18 + 10 unequal charges on the sphere S² with the logarithmic repulsion −ln r

28 classical particles lie on the unit sphere in ℝ³: 18 of kind A with charge q = 1 and 10 of kind B with charge q = 6. A pair at chord distance r has the energy qq′ times −ln r. Enclose the lowest total energy E₀.

Bounds are rounded outwards (lower ones down, upper ones up). Unless stated otherwise, gaps come from the printed bounds, and shares of the gap are rounded so that they add up.

With t = x·y = 1 − r²/2, two unit charges have f(t) = −½ ln(2 − 2t). The zonal polynomials of S² are P₁ = t, P₂ = (3t² − 1)/2, P₃ = (5t³ − 3t)/2, P₄ = (35t⁴ − 30t² + 3)/8, … By the addition theorem, Σ_ij z_i z_j P_k(t_ij) ≥ 0 for any weights z.

First take z = q. Then any h = Σ c_k P_k ≤ f with c₁, c₂, … ≥ 0 gives E₀ ≥ [6084c₀ − 378h(1)]/2, as Σq = 78 and Σq² = 378. That is the Delsarte–Yudin problem for M = 338/21 ≈ 16.095 equal particles. If their low multipoles vanished, a particle's partners would have Σ t^j = M⟨t^j⟩ − 1, with the uniform average ⟨t^j⟩, that is −1, 4.3651, −1, 2.219, −1, 1.2993, … The best h of degree m touches f at the nodes t of their Gauss or Radau rule, with weights w, and proves 189 Σ w f. The table uses the unrounded t and w.
m | t (w) | f(t) | lower bound
1 | −0.066 (15.1) | −0.3786 | −1081
2 | −1 (3.72), 0.239 (11.38) | −0.6931, −0.2102 | −939.0
3 | −0.617 (7.32), 0.451 (7.78) | −0.5867, −0.04654 | −879.7
4 | −1 (1.57), −0.373 (7.35), 0.536 (6.18) | −0.6931, −0.5052, 0.03698 | −863.7
5 | −0.822 (3.57), −0.178 (6.25), 0.577 (5.27) | −0.6465, −0.4286, 0.08396 | −858.7
6 | −1 (0.09), −0.812 (3.53), −0.174 (6.21), 0.578 (5.26) | −0.6931, −0.6439, −0.4268, 0.08460 | −858.6

A single h touches f at the same t for all pairs, whatever their charges. Instead give pairs of the kinds a and b their own h_ab = c_ab + Σ G_k[a, b] P_k ≤ f. If the matrices G_k are positive semidefinite, each multipole term T_k = ½ Σ_ij q_i q_j G_k[a_i, a_j] P_k(t_ij) is nonnegative, and E is a constant plus Σ_pairs qq′(f − h_ab) + Σ T_k. A certificate of degree 4, checked in interval arithmetic, is
h_AA = −0.23151 + 0.6821 P₁ + 0.3089 P₂ + 0.1683 P₃ + 0.0798 P₄
h_AB = −0.23185 + 0.6522 P₁ + 0.2697 P₂ + 0.1183 P₃ + 0.0395 P₄
h_BB = −0.23965 + 0.6237 P₁ + 0.2355 P₂ + 0.0857 P₃ + 0.0204 P₄
The G_k pass an exact positivity test, with determinants 6.1×10⁻⁵, 7.9×10⁻⁶, 0.00043, 6.8×10⁻⁵. The constant is qq′c_ab for each pair, less ½q² Σ_k G_k[a, a] for each particle:
E₀ ≥ 153 × (−0.23151) + 1080 × (−0.23185) + 1620 × (−0.23965) − 9 × 1.2391 − 180 × 0.9653 = −858.95793.

Semidefinite programs give the best certificates. The middle columns are the dual optimum's nearest shell with at least 0.05 partners, as t (partners), and are uncertified.
degree | A around A | A around B | B around B | lower bound | seconds
1 | 0.038 (17) | −0.029 (18) | −0.101 (9) | −1080 | 0.04
2 | 0.384 (14.07) | 0.29 (13.1) | 0.186 (6.91) | −937.0 | 0.07
4 | 0.742 (10.09) | 0.601 (5.81) | 0.443 (4.34) | −858.9 | 0.1
6 | 0.858 (5.92) | 0.66 (4.83) | 0.46 (4.02) | −849.68 | 0.2
9 | 0.895 (3.36) | 0.708 (4.48) | 0.459 (3.72) | −847.06 | 0.3
15 | 0.91 (1.89) | 0.728 (4.67) | 0.467 (3.07) | −846.277 | 0.6
24 | 0.91 (1.89) | 0.728 (4.67) | 0.467 (3.07) | −846.277 | 1.2

The best of 800 numerical descents (point group C1) has its nearest pairs in these ranges (up to four in a row).
pairs | t (partners) | energy of all such pairs
A around A | 0.93 to 0.46 (4.56), 0.39 to 0.38 (0.33), 0.32 to 0.2 (2), 0.13 to 0.05 (1.89) | −30.726
A around B | 0.76 to 0.65 (4.4), 0.52 to 0.33 (2.2), 0.13 to −0.02 (2.3), −0.09 to −0.32 (4) | −267.154
B around B | 0.51 to 0.42 (3.2), 0.16 to 0.08 (1.2), 0.002 (0.2), −0.24 to −0.25 (0.4) | −548.179
So −846.277 ≤ E₀ ≤ −846.059. Relative to the correlation energy (the 295.0 saved over random positions), the gap is 4.3% with a single h of degree 6, and with matrices 79% at degree 1, 31% at 2, 4.4% at 4, 1.2% at 6, 0.34% at 9, 0.074% at 15 and 0.074% at 24.

From unrounded values, the last gap comes from f − h on AB pairs (16%), f − h on BB pairs (11%), f − h on AA pairs (9%), T₆ (8%) and other terms, each no larger (56% in all). In the degree-24 certificate, the top eigenvectors of G₁, G₂, …, times the charges, weight a B 5.61, 4.88, 3.87, 2.69, 1.47, 0.33, −0.61, −1.25 times as much as an A, against the charge ratio 6.